A three-state model of the π population of S6 in cyclopentadienethione, bounded by hand

Cyclopentadienethione, C₅H₄S, is the planar ring C(S)–CH–CH–CH–CH, numbered 1 to 5 in that order, with S6 on C1. The ring atoms lie on a circle in the yz plane, with z pointing from its centre to C1 and numbers increasing from +z towards +y, and outside bonds are radial. Its bonds, and their symmetric copies, are C1–C2 = 1.48, C2–C3 = 1.36, C3–C4 = 1.48, C1–S6 = 1.63 and C–H = 1.09 Å. Take the Coulomb Hamiltonian Ĥ of 6 π electrons (44 more are frozen) in 6 orbitals: π₁² π₂² π₃² of Hartree–Fock (RHF) in cc-pVDZ, and the 3 virtual π combinations closest to the STO-3G space. A is the π population of S6, the number of electrons in its atomic orbital. Atomic orbitals are the valence STO-3G functions, projected on the active orbitals and Löwdin-orthogonalized.

Keep only the RHF determinant Φ and the normalized parts π₂² → π₄² of ĤΦ and π₂ → π₄ of AΦ. In that order, rounding defines a finite model. With rows separated by semicolons, the energy above Φ's, in 0.01 Eh, is
H = [0, 8, 0; 8, 47, −4; 0, −4, 30],
and A = 1.2025 + 0.01B, with
B = [0, 0, 58; 0, −38, 58; 58, 58, −19].
Enclose ⟨B⟩ in the lowest eigenvector ψ of H, whose eigenvalue is E₀. Bounds are rounded outwards.

The bounds on s² and 2sΔ, and the second proof's energy U, are rounded up before they are used. Widths and the percentage come from the printed numbers.

Without its first row and column, H has Gershgorin discs that start at 47 − 4 = 43 and 30 − 4 = 26. By interlacing, its second eigenvalue is at least β = 26. The discs of B give −135 ≤ B ≤ 97. A trial vector with mean energy U and variance σ² is within an angle of ψ whose sine s obeys s² ≤ σ²/(σ² + (β − U)²). If B has mean b and variance Δ² in it, splitting ψ along and across it gives b − 2sΔ − s²(b + 135) ≤ ⟨B⟩ ≤ b + 2sΔ + s²(97 − b).

Φ itself has U = b = 0, σ² = 8² = 64 and Δ² = 58² = 3364. So s² ≤ 64/(64 + 26²) ≈ 0.0865, 2sΔ ≤ 34.2, and ⟨B⟩ lies in [−46, 43].

First-order perturbation theory gives (1, −8/47, 0/30), and 20 times that rounds to v = (20, −3, 0). Then v·v = 409, Hv = (−24, 19, 12) and Bv = (0, 114, 986), so U = −537/409 ≈ −1.312958, σ² = 1081/409 − U² ≈ 0.91917, b = −342/409 ≈ −0.836 and Δ² = 985192/409 − b² ≈ 2408. So s² ≤ 0.91917/(0.91917 + 27.313²) ≈ 0.00124, 2sΔ ≤ 3.46, and ⟨B⟩ lies in [−4.5, 2.8].

Correcting each entry but the first by its residual over H_ii − U gives (20, −3 − 15.1/48.3, −12/31.3), and 5 times that rounds to v = (100, −17, −2). Then v·v = 10293, Hv = (−136, 9, 8) and Bv = (−116, 530, 4852), so U = −13769/10293 ≈ −1.3377052, σ² = 18641/10293 − U² ≈ 0.021581, b = −30314/10293 ≈ −2.945 and Δ² = 23836260/10293 − b² ≈ 2307. So s² ≤ 0.021581/(0.021581 + 27.338²) ≈ 2.89×10⁻⁵, 2sΔ ≤ 0.517, and ⟨B⟩ lies in [−3.5, −2.4].

Correcting each entry but the first by its residual over H_ii − U gives (100, −17 + 13.7/48.3, −2 − 5.3/31.3), and 5 times that rounds to v = (500, −84, −11). Then v·v = 257177, Hv = (−672, 96, 6) and Bv = (−638, 2554, 24337), so U = −344130/257177 ≈ −1.33810566, σ² = 460836/257177 − U² ≈ 0.0013753, b = −801243/257177 ≈ −3.116 and Δ² = 599219529/257177 − b² ≈ 2320. So s² ≤ 0.0013753/(0.0013753 + 27.338²) ≈ 1.85×10⁻⁶, 2sΔ ≤ 0.132, and ⟨B⟩ lies in [−3.25, −2.98].

A second proof needs no gap. If H + λB − L is positive, its mean in ψ gives λ⟨B⟩ ≥ L − E₀ ≥ L − U, with U = −1.3381 from the last v. Each L is just under the lowest eigenvalue of H + λB, found numerically, at the best of 12 round λ of each sign. For λ = 0.001 and L = −1.34127 that matrix is [1.34127, 8, 0.058; 8, 48.30327, −3.942; 0.058, −3.942, 31.32227]. Eliminating from the last row up, exactly but shown rounded, leaves [1.341163, 8.007299; 8.007299, 47.807158], and finally 1.341163 − 8.007299²/47.807158 ≈ 7×10⁻⁶. All pivots are positive, so ⟨B⟩ ≥ (−1.34127 + 1.3381)/0.001 = −3.17.

For λ = −0.001 and L = −1.33518 that matrix is [1.33518, 8, −0.058; 8, 48.37318, −4.058; −0.058, −4.058, 31.35418]. Eliminating from the last row up, exactly but shown rounded, leaves [1.335073, 7.992493; 7.992493, 47.847975], and finally 1.335073 − 7.992493²/47.847975 ≈ 1×10⁻⁵. All pivots are positive, so ⟨B⟩ ≤ (−1.33518 + 1.3381)/(−0.001) = −2.92.

The two intervals are about equally wide. Together they put ⟨B⟩ in [−3.17, −2.98], and this model's ⟨A⟩ in [1.1708, 1.1727]. Diagonalization (uncertified) gives E₀ = −1.33814, a second eigenvalue of 29.2 against β = 26, and ⟨B⟩ = −3.048, of whose size the width is 6.2%. With all ¹A₁ states of these orbitals, ⟨A⟩ would be 1.152; the bounds cover neither the truncation nor the rounding.